Three qubits on a triangle with YY coupling, and one mode with transverse coupling

With Pauli matrices X, Y, Z and an untruncated oscillator a, in units of a's quantum,
H = 0.5(Z₁ + Z₂ + Z₃) + Y₁Y₂ + Y₁Y₃ + Y₂Y₃ + a†a + 0.6(X₁ − X₃)(a + a†).
Bound the ground energy E from below, by sums of squares and by constraints on the ground state's moments.

Bounds are rounded outwards (lower ones down, upper ones up). Gaps and percentages come from the printed numbers, unless stated otherwise.

H is real and commutes with Z₁Z₂Z₃(−1)^(a†a) and the relabelling (3 → 1, 1 → 3, a → −a). A Ritz state with up to 12 quanta gives E ≤ −2.6482282, which is S ≈ 0.502 below the uncoupled level at −2.146. Dropping the square A†A with A = 0.6(X₁ − X₃) + a leaves −0.72 + 0.5(Z₁ + Z₂ + Z₃) + Y₁Y₂ + Y₁Y₃ + Y₂Y₃ + 0.72X₁X₃, so E ≥ −2.9400, a gap of 0.58 S.

Any other squares A†A may be dropped too, if what remains acts on the qubits alone. Letting A combine a, a† and qubit operators of the same symmetry gives −2.6622, closing 95% of that gap. Further terms in A, the best pair first, with the runners-up in brackets:
Y₁Z₂Y₃a and Y₁Z₂Y₃a†: −2.6593, 96% closed (in their place, the pair with Y₁Y₃a would reach about −2.6598 and that with Z₁Z₃a −2.6608).
Z₁Z₃a and Z₁Z₃a†: −2.6509, 99% closed (in their place, the pair with X₁Z₂X₃a would reach about −2.6509 and that with X₁X₃a −2.6519).

Pruned and rounded, such a certificate is H = R + Σ Qᵢⱼvᵢ†vⱼ, with Q positive semidefinite and given by its lower triangle:
v = (X₁ − X₃, i(Y₁ − Y₃), i(Z₁Y₂ − Y₂Z₃), X₁Z₃ − Z₁X₃, i(Y₁Z₃ − Z₁Y₃), X₁Y₂Y₃ − Y₁Y₂X₃, a, a†),
Q = [0.426; −0.138, 0.084; 0.161, −0.07, 0.138; 0.043, −0.05, 0.034, 0.039; −0.13, 0.068, −0.086, −0.038, 0.068; 0.07, −0.045, 0.11, 0.03, −0.064, 0.105; 0.505, −0.066, 0.071, −0.043, −0.06, −0.057, 0.94; 0.095, −0.066, 0.071, 0.043, −0.06, 0.057, 0, 0.06].
Expanding reproduces H's terms with oscillators, here up to adjoints and relabelling:
X₁a: 0.505 + 0.095 = 0.6
a†a: 0.94 + 0.06 = 1
iY₁a: 0.066 − 0.066 = 0
iZ₁Y₂a: −0.071 + 0.071 = 0
X₁Z₃a: −0.043 + 0.043 = 0
iY₁Z₃a: 0.06 − 0.06 = 0
X₁Y₂Y₃a: −0.057 + 0.057 = 0
What remains is R = −1.78 − 0.074(Z₁ + Z₃) + 0.5Z₂ + 0.238(Y₁Y₂ + Y₂Y₃) + 0.348X₁X₃ + 0.286Y₁Y₃ − 0.234Z₁Z₃ − 0.358(Y₁Y₂Z₃ + Z₁Y₂Y₃), whose lowest eigenvalue gives E ≥ −2.68. This short version closes 89% of the first gap.

Allowing every A that is linear in the oscillator is the same as minimizing ⟨H⟩ over moments of degree 2 with all ⟨A†A⟩ ≥ 0, and gives −2.6504. An eigenstate also has ⟨[H, O]⟩ = 0, which that optimum violates. Of the most violated cases, these four gain most, with shares from unrounded bounds:
[H, X₁Z₂a] = −0.6Z₂ + 0.6X₁Z₂X₃ − X₁Z₂a + iY₁Z₂a + 2i(X₁X₂Y₃a − Z₁Z₂Y₃a) has the mean −0.012. Imposed alone, it closes 3.9% of what is left.
[H, X₁a] = −0.6 + 0.6X₁X₃ − X₁a + iY₁a − 2i(Z₁Y₂a + Z₁Y₃a) has the mean 0.012. Imposed alone, it closes 3.9% of what is left.
[H, Z₂a²] = −1.2(X₁Z₂a − Z₂X₃a) − 2Z₂a² + 2i(Y₁X₂a² + X₂Y₃a²) has the mean −0.024. Imposed alone, it closes 2.1% of what is left.
[H, X₁X₃a²] = 1.2(X₁a − X₃a) − 2X₁X₃a² + i(X₁Y₃a² + Y₁X₃a²) − 2i(X₁Y₂Z₃a² + Z₁Y₂X₃a²) has the mean −0.024. Imposed alone, it closes 1.6% of what is left.
A ground state has ⟨O†[H, O]⟩ ≥ 0 as well, since O cannot lower its energy. One case limits the fourth moment:
O = a²: ⟨1.2(X₁a†²a − X₃a†²a) + 2a†²a²⟩ ≤ 0.

In the table O runs over the products whose commutator fits the degree, and ⟨Oᵢ†[H, Oⱼ]⟩ is a positive matrix. A row keeps the bound from a subset of its constraints if that came out higher.
constraints | moments | lower bound | gap/S | time
degree 2: squares | 59 | −2.6504 | 0.0043 | 20 ms
and [H, O] | 59 | −2.648285 | 1.1e-4 | 20 ms
and O†[H, O] | 59 | −2.648285* | 1.1e-4 | 0.2 s
degree 4: squares alone | 137 | −2.6504 | 0.0043 | 0.2 s
and O†[H, O] for O = a² | 137 | −2.64838 | 3.0e-4 | 0.1 s
and [H, O] | 137 | −2.6482372 | 1.8e-5 | 0.1 s
and O†[H, O] | 137 | −2.6482372* | 1.8e-5 | 3 s
*Proved, but the solver was too inaccurate to tell whether these constraints give more.
Squares of degree 4 alone gain nothing, as their quartic terms cannot cancel. The solver's residuals are bounded with the ground state's ‖aᵏψ‖ ≤ 1.2ᵏ, which follows from taking those powers for O. Maximizing ⟨H⟩ under the last row's constraints gives E ≤ −2.648187 with no trial state.

With ⟨H⟩ held below the Ritz bound, the sixth row encloses these moments of the equal mixture of ground states:
moment | first row's optimum (uncertified) | proved
⟨Z₁⟩ | −0.506 | [−0.5088, −0.5086]
⟨Z₂⟩ | −0.860 | [−0.8593, −0.8591]
⟨Y₁Y₂⟩ | −0.317 | [−0.3193, −0.3192]
⟨Y₁Y₃⟩ | −0.113 | [−0.1099, −0.1097]
⟨X₁a⟩ | −0.746 | [−0.7401, −0.7399]
⟨a²⟩ | 0.895 | [0.8879, 0.8881]
⟨a†a⟩ | 0.824 | [0.8143, 0.8145]